A pseudospin-9/2 Bose gas with collision energies 6, 0, 5, 3, 4: bounds for all particle numbers

N bosons share the 10 states of a pseudospin f = 9/2, such as the lowest Landau level of a sphere with 9 vortices. With n_F the number of pairs of total spin F = 1, 3, 5, 7, 9,
H = 6 n₁ + 5 n₅ + 3 n₇ + 4 n₉.
Bound the ground-state energy E_N for every N, and the energy per pair e = lim 2E_N/N².

Bounds are rounded outwards (lower ones down, upper ones up), and the certificate's constant and x_F terms down. Gaps and percentages come from the printed numbers.

The energy per pair is linear in the fractions x_F of pairs with each F, and any condensate bounds it from above. In one Zeeman state the x_F are squared Clebsch–Gordan coefficients, and the energies are about 4 for |9/2⟩, 3.529 for |7/2⟩, 4.070 for |5/2⟩, 3.040 for |3/2⟩ and 3.705 for |1/2⟩. The lowest has x = (0, 100/429, 7/39, 504/2431, 84/221). Among all superpositions of two Zeeman states, the following have the two lowest interior minima. The state √p |7/2⟩ + √(1 − p) |−3/2⟩ has at most (60/17) p² + 3.03977 (1 − p)² + 3.75004 p(1 − p), which is at most 2.5586 at p = 0.413. The state √p |9/2⟩ + √(1 − p) |−7/2⟩ has at most 4 p² + (60/17) (1 − p)² + 4.59663 p(1 − p), which is at most 3.0127 at p = 21/50. Varying all 10 amplitudes gives e ≤ 2.5147, with x ≈ (0.0004, 0.2845, 0.0684, 0.4167, 0.2300).

For k = 1, …, 9, the rank-k multipole's square, N + 2 Σ R_k(F) n_F with the 6j symbol R_k(F) = 10{9/2 9/2 F; 9/2 9/2 k}, isn't negative. So G_k = Σ R_k(F) x_F ≥ −1/(N − 1), which tends to 0. Minimizing over the x_F under such conditions bounds e from below. Start from e ≥ 0 at x₃ = 1, and each time impose the violated one that gains most. Bounds come from the unrounded minima.
1. G₁ = (−95 x₁ − 75 x₃ − 39 x₅ + 13 x₇ + 81 x₉)/99 is −25/33 there. Imposing G₁ ≥ 0 gives e ≥ 1.9230, at x₃ = 27/52 and x₉ = 25/52. In its place, G₇ (which was −0.26) would give 1.8666, G₄ (which was −0.40) would give 1.8316 and G₆ (which was −0.19) would give 1.1793.
2. G₇ = (5746 x₁ − 11424 x₃ + 19176 x₅ + 4603 x₇ + 81 x₉)/43758 is −0.135 there. Imposing G₇ ≥ 0 gives e ≥ 2.3825, at x₃ ≈ 0.250, x₇ ≈ 0.618 and x₉ ≈ 0.132. In its place, G₄ (which was −0.15) would give 2.2290 and G₆ (which was −0.092) would give 2.1109.
3. G₂ = (58 x₁ + 23 x₃ − 19 x₅ − 32 x₇ + 36 x₉)/66 is −0.14 there. Imposing G₂ ≥ 0 gives e ≥ 2.5102, at x₃ ≈ 0.284, x₅ ≈ 0.067, x₇ ≈ 0.421 and x₉ ≈ 0.228. In its place, G₃ (which was −0.099) would give 2.4947.
All 9 now hold. As Σ x_F = 1,
6 x₁ + 5 x₅ + 3 x₇ + 4 x₉ ≥ 2.51026 + 1.1974 G₁ + 7.3556 G₇ + 0.91011 G₂ + 2.87307 x₁,
so for every N, 2.51026 N(N − 1) − 9.46311 N ≤ 2E_N ≤ 2.5147 N(N − 1). This certificate is rounded.

Unrounded, the best condensate has, for k ≤ 8, G₁ ≈ 0, G₂ ≈ 0.0032, G₃ ≈ 0.016, G₄ ≈ 0.020, G₅ ≈ 0.29, G₆ ≈ 0.078, G₇ ≈ 2.4×10⁻⁵, G₈ ≈ 0.16. With its energy rounded up to 2.5147, the excess of 0.00444 over 2.51026 comes from the certificate's terms (multiplier times value in the unrounded state), led by 0.91011·0.00322 for G₂ (66%), 2.87307·0.000450 for x₁ (29%) and 7.3556·2.40×10⁻⁵ for G₇ (4%). The other 1% is rounding.

Any q of the bosons have at least the q-particle ground energy, so that energy per pair also bounds e. It can be taken for the plain H, or after subtracting the best multiples of the G_k.
q | levels | e ≥, plain | e ≥, with G_k | gap | time
2 | 5 | 0.0000 | 2.5102 | 0.44% | <1 ms
3 | 15 | 1.3422 | 2.5102 | 0.44% | 70 ms
4 | 43 | 1.6938 | 2.5102 | 0.44% | 0.2 s
6 | 227 | 1.9898 | 2.5102 | 0.44% | 0.8 s
8 | 910 | 2.0997 | 2.5102 | 0.44% | 4 s
Gaps are shares of 194/55 − 2.5147, the gain over the mean pair energy. So 2.5102 ≤ e ≤ 2.5147. With the energy capped at that upper bound, the linear program proves that the optimal condensate has x₁ ≤ 0.002 and a spin per boson, √(24.75 G₁), of at most 0.31.

At finite N, the bounds on E_N are:
N | ≥ (same certificate) | ≥ (linear program at this N) | ≤ (diagonalization) | ≤ (condensate)
5 | 1.4 | 12.8 | 18.4 | 25.2
6 | 9.2 | 21.7 | 29.9 | 37.8
8 | 32.4 | 46.8 | 58.8 | 70.5
9 | 47.7 | 62.7 | 78.6 | 90.6
12 | 108.8 | 124.9 | 149.8 | 166.0